²⁸Al in the p1/2–s1/2–d5/2 shell model with a Gaussian force

²⁸Al is modelled as seven protons and nine neutrons outside an inert ¹²C core, in the finite basis of the orbits 0p1/2, 1s1/2 and 0d5/2 at ε = 0, 3.1 and 3.9 MeV. They interact only through the force v exp(−r₁₂²/(0.6 b)²), for oscillator orbitals of length b, with v = −60, −60, 0 and 0 MeV in triplet-even, singlet-even, triplet-odd and singlet-odd states. Bound the ground-state energy E, the lowest of 186 levels.

After allowing for any numerical error, bounds are rounded outwards (lower ones down, upper ones up). Gaps come from the printed numbers.

Diagonal elements of the interaction V, in MeV:
p1/2–p1/2, J = 0, 1: −1.25, −1.49
p1/2–s1/2, J = 0, 1: −1.64, −1.10 (T = 0) and 0, −0.55 (T = 1)
p1/2–d5/2, J = 2, 3: −1.74, −1.22 (T = 0) and −0.01, −0.90 (T = 1)
s1/2–s1/2, J = 0, 1: −1.68, −1.68
s1/2–d5/2, J = 2, 3: −0.48, −1.19 (T = 0) and −0.72, 0 (T = 1)
d5/2–d5/2, J = 0…5: −2.05, −1.14, −0.54, −0.73, −0.27, −1.36
Between J = 0 pairs in p1/2, s1/2, d5/2, V ≈ [−1.25, −0.46, −1.37; −0.46, −1.68, −0.66; −1.37, −0.66, −2.05].

Average over all determinants of protons (p1/2)² (s1/2)² (d5/2)³, neutrons (p1/2)² (s1/2)² (d5/2)⁵. Pair counts times means of the unrounded V, isospin 0 then 1, are 3·(−1.4938) + 3·(−1.2515) for p1/2–p1/2, 4·(−1.2337) + 12·(−0.4112) for p1/2–s1/2, 8·(−1.4359) + 24·(−0.5300) for p1/2–d5/2, 3·(−1.6831) + 3·(−1.6831) for s1/2–s1/2, 8·(−0.8942) + 24·(−0.2981) for s1/2–d5/2 and 8.75·(−1.1196) + 19.25·(−0.4815) for d5/2–d5/2. With Σε = 43.6, this centroid gives E ≤ −42.18.

H is the sum over 120 pairs of V + (ε₁ + ε₂)/15, whose lowest eigenvalues, with their (J, T), are at least −3.112 (0⁺, 1), −2.068 (1⁺, 0), −1.480 (2⁻, 0) and −1.439 (0⁻, 0). So E ≥ 120·(−3.112) ≥ −373.44.

Minimizing ⟨H⟩ over two-body density matrices that obey necessary conditions gives a lower bound. Coupled to good angular momentum, the matrix has 30 entries, with ⟨T²⟩ ≥ 2. D, Q and G require ⟨O†O⟩ ≥ 0 for O = aa, a†a† and a†a, and T1 and T2 require ⟨O†O + OO†⟩ ≥ 0 for a†a†a† and a†a†a, in blocks labelled by the rank, parity and isospin of O. Where a row's optimum clearly violates a block not yet imposed, one is named. The last row gives up isospin averaging, to fix exactly Z = 7 valence protons.
conditions | blocks, largest size | E ≥ | gap | violated eigenvalue | time
D | 16, 3 | −373.33 | 16294% | G(1⁺, 0): −20 | 20 ms
DQ | 32, 3 | −54.18 | 494% | G(1⁺, 0): −0.54 | 30 ms
DG | 36, 3 | −50.09 | 292% | Q(3⁺, 0): −0.27 | 40 ms
DQG | 52, 3 | −46.79 | 128% | T2(3/2⁺, 1/2): −0.029 | 50 ms
+T1 | 75, 8 | −46.79 | 128% | T2(3/2⁺, 1/2): −0.029 | 0.1 s
+T2 | 102, 24 | −46.36 | 107% | – | 0.3 s
+sharp Z | 110, 48 | −45.31 | 55% | – | 1 s
From above, Hartree–Fock (0.2 s) gives −43.34 and diagonalization in the better parity sector (96 states, 60 ms) gives −44.20. So −45.31 ≤ E ≤ −44.20 MeV, with the lower bound from the +sharp Z row, whose own certificate isn't printed. Gaps to that upper bound are shares of 2.02 MeV, the trial state's gain below the centroid.

In the trial state, the DQG certificate's squares make up its gap of 2.59 MeV (G 83%, Q 17%). Of its 20 G blocks, these matter most. Listed, from unrounded values, are the lowest eigenvalue at the DQ optimum, the MeV lost if the block is dropped, its squares' value in the trial state, and the main transitions in its leading square.
block | eigenvalue | loss | value | transitions
(1⁺, 0) | −0.54 | 1.1 | 0.22 | 55% d5/2→d5/2, 43% p1/2→p1/2
(5⁺, 0) | −0.54 | 0.58 | 0.81 | 100% d5/2→d5/2
(3⁺, 0) | −0.54 | 0.39 | 0.79 | 54% d5/2→d5/2, 33% d5/2→s1/2, 13% s1/2→d5/2
(2⁺, 0) | −0.38 | 0.13 | 0.16 | 66% d5/2→s1/2, 34% s1/2→d5/2
(3⁻, 0) | −0.21 | 0.093 | 0.13 | 95% d5/2→p1/2, 5% p1/2→d5/2
(1⁻, 0) | −0.16 | 0.026 | 0.02 | 92% s1/2→p1/2, 8% p1/2→s1/2

The orbits' occupations (uncertified), and the number of pairs in the fullest J = 0 isotriplet, with I the total spin:
optimum | p1/2 | s1/2 | d5/2 | pairs | ⟨I²⟩
DQ | 3.80 | 3.44 | 8.76 | 7.58 | −57.8
DQG | 3.95 | 3.48 | 8.57 | 3.51 | 0.008
+T1 | 3.95 | 3.48 | 8.57 | 3.51 | 0.008
+T2 | 3.96 | 3.66 | 8.38 | 3.32 | 0.04
Hartree–Fock | 4.00 | 3.83 | 8.17 | 3.00 | 18.6
diagonalization | 3.98 | 3.80 | 8.22 | 2.99 | 6.0

With ⟨H⟩ ≤ −44.2 added, the last rung proves that the lowest state has, on average, 3.66 to 4.00 nucleons in p1/2, 2.46 to 4.00 in s1/2 and 7.99 to 9.57 in d5/2.